LiB⁷⁺ at a bond length of 0.2: finding a lower bound with a short, complete proof

An electron moves around two fixed nuclei on the z axis: A, of charge 5, at z = −0.1, and B, of charge 3, at z = 0.1. The boron nucleus is A, not B. The electron's distances are a from A and b from B. E is the ground-state energy. In atomic units, without the constant Coulomb energy between A and B,
  H = −∇²/2 + V, with V = −5/a − 3/b.
A large variational calculation gives a computed E, which guides the searches but is not used in the proofs. The task is to prove a lower bound without a basis set, and to find an upper bound.

Use the prolate spheroidal coordinates λ = 5(a + b) and μ = 5(a − b), and let p = λ² − μ², so that λ ≥ 1, −1 ≤ μ ≤ 1 and V = 20μ/p − 80λ/p. The lowest state is unique and has no nodes, so it is a function of λ and μ. With Δ = ∇²,
  |∇λ|² = 100(λ² − 1)/p, |∇μ|² = 100(1 − μ²)/p, ∇λ·∇μ = 0, Δλ = 200λ/p, Δμ = −200μ/p.

The local energy of φ = exp(−S) is
  W = Hφ/φ = V + ΔS/2 − |∇S|²/2.
For any state ψ of this form, integration by parts gives ⟨ψ|H − W|ψ⟩ = ∫|∇ψ − ψ∇φ/φ|²/2 ≥ 0, so E ≥ inf W (Barta's inequality). Here S must be finite inside the region. It may have cusps, but no kink across a surface, which would add a delta function to W. To be checked by hand, the proof must be short, so allow at most 25 terms in the numerator of W minus a constant, as one fraction in λ and μ. Limits are for ε → 0⁺. Proved bounds are rounded outwards, the window comes from the printed bounds, and its percentage is rounded up.

A beam search adds simple terms to S one at a time, within that limit, with constants sized from the variational calculation. At each step it keeps up to three forms of S, judged by their gap to the computed E and the length of the numerator, and in all it tries about 210. The steps below retrace the start of the winning form, and show in hindsight that all but the last fall short of the final bound. Each new term is compared with others that are picked afterwards, from those that do clearly worse, or from the best few of those that are too long for the search.

Start with S = αλ + βμ, for which
  W = −50α²(λ² − 1)/p − 50β²(1 − μ²)/p + 20(5α − 4)λ/p + 20(1 − 5β)μ/p.
A search over simple configurations finds a few that bound inf W from above.
  At λ = 1, μ = 1 − ε (at B), εW tends to C₁ = 50α − 50β − 30, which must not be negative.
  At λ = 1, μ = ε − 1 (at A), εW tends to C₂ = 50α + 50β − 50, which must not be negative.
  At λ = 3, μ = 1 (on the axis, 0.20 from B), W is W₁ = −50α² + 75α/2 − 25β/2 − 55/2.
So inf W ≤ W₁ + C₁/3 + 7C₂/12 = −50α² + 250α/3 − 200/3 = −575/18 − 25(6α − 5)²/18. Whatever the coefficients, that is at most −31.9.

Some candidates for a term γf, with all the coefficients optimized (computed):
  f | terms in the numerator | best γ | inf W
  ln(λ² + μ²) | 19 | no gain (meaning under about 1% of what is left to gain)
  μ⁴ | 10 | −0.042 | −27.9
  μ² | 7 | −0.081 | −26.1
  μ⁵ | 11 | no gain
The winning form has f = μ², for which Δf = 200(1 − 3μ²)/p, so that S = αλ + βμ + γμ² and
  W = 100γ(1 − μ²)/p − 50α²(λ² − 1)/p + 20(5α − 4)λ/p + 20(1 − 5β)μ/p − 200γμ²/p − 50(1 − μ²)(β + 2γμ)²/p.
A search over simple configurations finds a few that bound inf W from above.
  At λ = 2, μ = −0.5 (0.15 from A), W is W₁ = −40α² − 10β² + 20βγ − 10γ² + 160α/3 + 40β/3 + 20γ/3 − 136/3.
  At λ = 2, μ = 1 (on the axis, 0.10 from B), W is W₂ = −50α² + 200α/3 − 100β/3 − 200γ/3 − 140/3.
So inf W ≤ 5W₁/6 + W₂/6 = −125α²/3 − 25β²/3 + 50βγ/3 − 25γ²/3 + 500α/9 + 50β/9 − 50γ/9 − 410/9 = −235/9 − 125(3α − 2)²/27 − 25(3β − 3γ − 1)²/27. Whatever the coefficients, that is at most −26.11.

Some candidates for a term δf, with all the coefficients optimized (computed):
  f | terms in the numerator | best δ | inf W
  ln(1 + λ) | 12 | −0.12 | −25.57
  λμ | 11 | no gain
  ln(20 + λ² − μ²) | 28 | 0.22 | −25.68
  1/λ² | 12 | 0.014 | −25.92
The winning form has f = ln(1 + λ), for which Δf = 100/(λ² − μ²), so that S = αλ + βμ + γμ² + δ ln(1 + λ) and
  W = 100γ(1 − μ²)/p + 20(5α − 4)λ/p + 20(1 − 5β)μ/p − 200γμ²/p + 100δλ/(p(1 + λ)) − 50δ(λ² − 1)/(p(1 + λ)²) − 50(α + δ/(1 + λ))²(λ² − 1)/p − 50(1 − μ²)(β + 2γμ)²/p.
A search over simple configurations finds a few that bound inf W from above.
  At λ = 1, μ = −2/3 (between A and B, 0.033 from A), W is W₁ = −50β² + 400βγ/3 − 800γ²/9 + 180α + 120β − 60γ + 90δ − 168.
  At λ = 2, μ = −0.5 (0.15 from A), W is W₂ = −40α² − 80αδ/3 − 10β² + 20βγ − 10γ² − 40δ²/9 + 160α/3 + 40β/3 + 20γ/3 + 40δ/3 − 136/3.
  At λ = 1, μ = 0.5 (between A and B, 0.050 from B), W is W₃ = −50β² − 100βγ − 50γ² + 400α/3 − 200β/3 + 100γ/3 + 200δ/3 − 280/3.
  At λ = 5, μ = 0 (in the midplane), W is W₄ = −48α² − 16αδ − 2β² − 4δ²/3 + 20α + 4γ + 2δ − 16.
  At λ = 2, μ = 1 (on the axis, 0.10 from B), W is W₅ = −50α² − 100αδ/3 − 50δ²/9 + 200α/3 − 100β/3 − 200γ/3 + 50δ/3 − 140/3.
So inf W ≤ W₁/30 + 17W₂/30 + W₃/30 + 7W₄/30 + 2W₅/15 = −608α²/15 − 1048αδ/45 − 142β²/15 + 112βγ/9 − 278γ²/27 − 482δ²/135 + 488α/9 + 44β/9 − 76γ/15 + 232δ/15 − 1996/45, which is concave. Whatever the coefficients, that is at most −25.43.

Some candidates for a term ηf, with all the coefficients optimized (computed):
  f | terms in the numerator | best η | inf W
  ln(λ) | 14 | −0.0020 | −25.560
  μ³ | 16 | −0.0061 | −25.356
  ln(5 + λ − μ) | 28 | 0.0050 | −25.563
  ln(10 + λ² − μ²) | 44 | 0.0013 | −25.561
  1/λ² | 18 | 0.00029 | −25.563
The winning form has f = μ³, for which Δf = 600(μ − 2μ³)/p, so that S = αλ + βμ + γμ² + δ ln(1 + λ) + ημ³.
The winning form has one more term, μ⁴, which raises inf W to about −25.340 (computed). But no short proof is found beyond this step, so stop here.
This step's optimum has α ≈ 0.712, β ≈ 0.216, γ ≈ −0.0777, δ ≈ −0.126 and η ≈ −0.00607. To leave room to round the coefficients, aim for E ≥ −25.36. No short proof of that is found, nor of E ≥ −25.37, so settle for E ≥ −25.38. The best bound proved along the way is E ≥ −25.37, with S = 89λ/125 + 27μ/125 − 39μ²/500 − 63 ln(1 + λ)/500 − 3μ³/500, but its proof is not short enough to check by hand.

Round the coefficients to fractions one at a time, optimizing the rest again. Repeat with larger denominators, and keep the shortest proof found. With S = 0.712λ + 0.216μ − 0.078μ² − 0.126 ln(1 + λ) − 0.006μ³,
  p(V + 25.38) = 25.38λ² − 80λ + 20μ − 25.38μ²
  pΔS/2 = 71.2λ − 12.6λ/(1 + λ) + 6.3(λ² − 1)/(1 + λ)² − 7.8 − 23.4μ + 23.4μ² + 3.6μ³
  p|∇S|²/2 = 50(0.712 − 0.126/(1 + λ))²(λ² − 1) + 50(1 − μ²)(0.216 − 0.156μ − 0.018μ²)²
The variables separate, as p(W + 25.38) = F + G with
  F = −8.8λ + 25.38λ² − 12.6λ/(1 + λ) + 6.3(λ² − 1)/(1 + λ)² − 50(0.712 − 0.126/(1 + λ))²(λ² − 1)
  G = −7.8 − 3.4μ − 1.98μ² + 3.6μ³ − 50(1 − μ²)(0.216 − 0.156μ − 0.018μ²)²
Numerically, F is lowest near λ = 1.44, at 10.247, and G near μ = 0.52, at −10.214. As p > 0, it is enough to prove F ≥ 10.23 and G ≥ −10.23.
Clearing the denominators of F,
  N = 5000(1 + λ)(F − 10.23) = 3199 − 3883λ + 1020λ² + 164λ³
Put λ = 1 + w, with w ≥ 0. Then
  N = 500 − 1351w + 1512w² + 164w³
Rounding each coefficient down gives N ≥ 20Q, where
  Q = 25 − 70w + 75w² + 8w³
    Its terms come closest to cancelling near w = 0.55, so try simple squares, including some that are small there, and choose among them by linear programming:
    = 3(4 − 7w)²/2 + 1 + 14w + 3w²/2 + 8w³
Clearing the denominators of G,
  M = 5000(10.23 + G) = 486 − 152μ − 2376μ² − 252μ³ + 4059μ⁴ + 1404μ⁵ + 81μ⁶
Put μ = 1 − 2v, with 0 ≤ v ≤ 1. Then
  M = 3250 − 36164v + 145908v² − 253152v³ + 196704v⁴ − 60480v⁵ + 5184v⁶
    Its terms come closest to cancelling near v = 0.81, so try simple squares, including some that are small there, and choose among them by linear programming:
    = 360(1 − v)(2 − 11v + 12v²)² + (113 + 10v²)(4 − 21v + 20v²)² + 140v²(2 − 3v²)² + v(1 − v)(99 + 694v + 22v² + 316v³ + 76v⁴) + 2 + v
In the final forms, every term is a product of squares and of factors that are nonnegative in the allowed ranges, so W ≥ −25.38 everywhere, and E ≥ −25.38.

For an upper bound, try ψ = P exp(−S), with S = αλ and P a polynomial. With the parameters optimized (computed), a constant polynomial gives −24.8102. Add up to three more terms, one at a time, for as long as each closes at least 5% of the gap to the computed E and leaves the working short.
For the first of them, 10 candidates are tried. The best, and a few of those that do clearly worse, would give:
  λ: −24.8151
  λ²: −24.8144
  μ: −25.2401
Keep μ.
The other nine are tried for the next term, and are listed in the same way:
  λ²μ²: −25.2580
  μ²: −25.3197
  λμ²: −25.3012
Keep μ².
The other eight are tried for the next term, and are listed in the same way:
  λμ²: −25.3197
  λ³: −25.3222
  μ⁴: −25.3197
  λ²: −25.3228
Keep λ².

Take S = 21λ/32 and P = 280 − 62μ + 29μ² − λ². By the variational principle E ≤ ⟨WP² + |∇P|²/2⟩/⟨P²⟩, where ⟨X⟩ is the mean of X with weight exp(−2S). Here
  W = V + ΔS/2 − |∇S|²/2 = 5(2205 − 1472λ + 2048μ − 2205λ²)/(512p)
  P² = 78400 − 34720μ − 560λ² + 20084μ² + 124λ²μ − 3596μ³ + λ⁴ − 58λ²μ² + 841μ⁴
  |∇P|²/2 = 200(961 − 1798μ − λ² − 120μ² + 1798μ³ + λ⁴ − 841μ⁴)/p
The volume element is proportional to λ² − μ², with μ from −1 to 1 and λ from 1 to ∞. Every integrand is then a polynomial times exp(−kλ), and the integrals Aₙ of λⁿ exp(−kλ) obey Aₙ = A₀ + nAₙ₋₁/k.
With the exact means, ⟨P²⟩ ≈ 79945.502 and ⟨WP² + |∇P|²/2⟩ ≈ −2024435.6, which proves E ≤ −25.3226.

Together, −25.38 ≤ E ≤ −25.3226, a window of 0.0574. The continuum starts at 0, so the state is bound, and the window is at most 0.23% of its binding energy.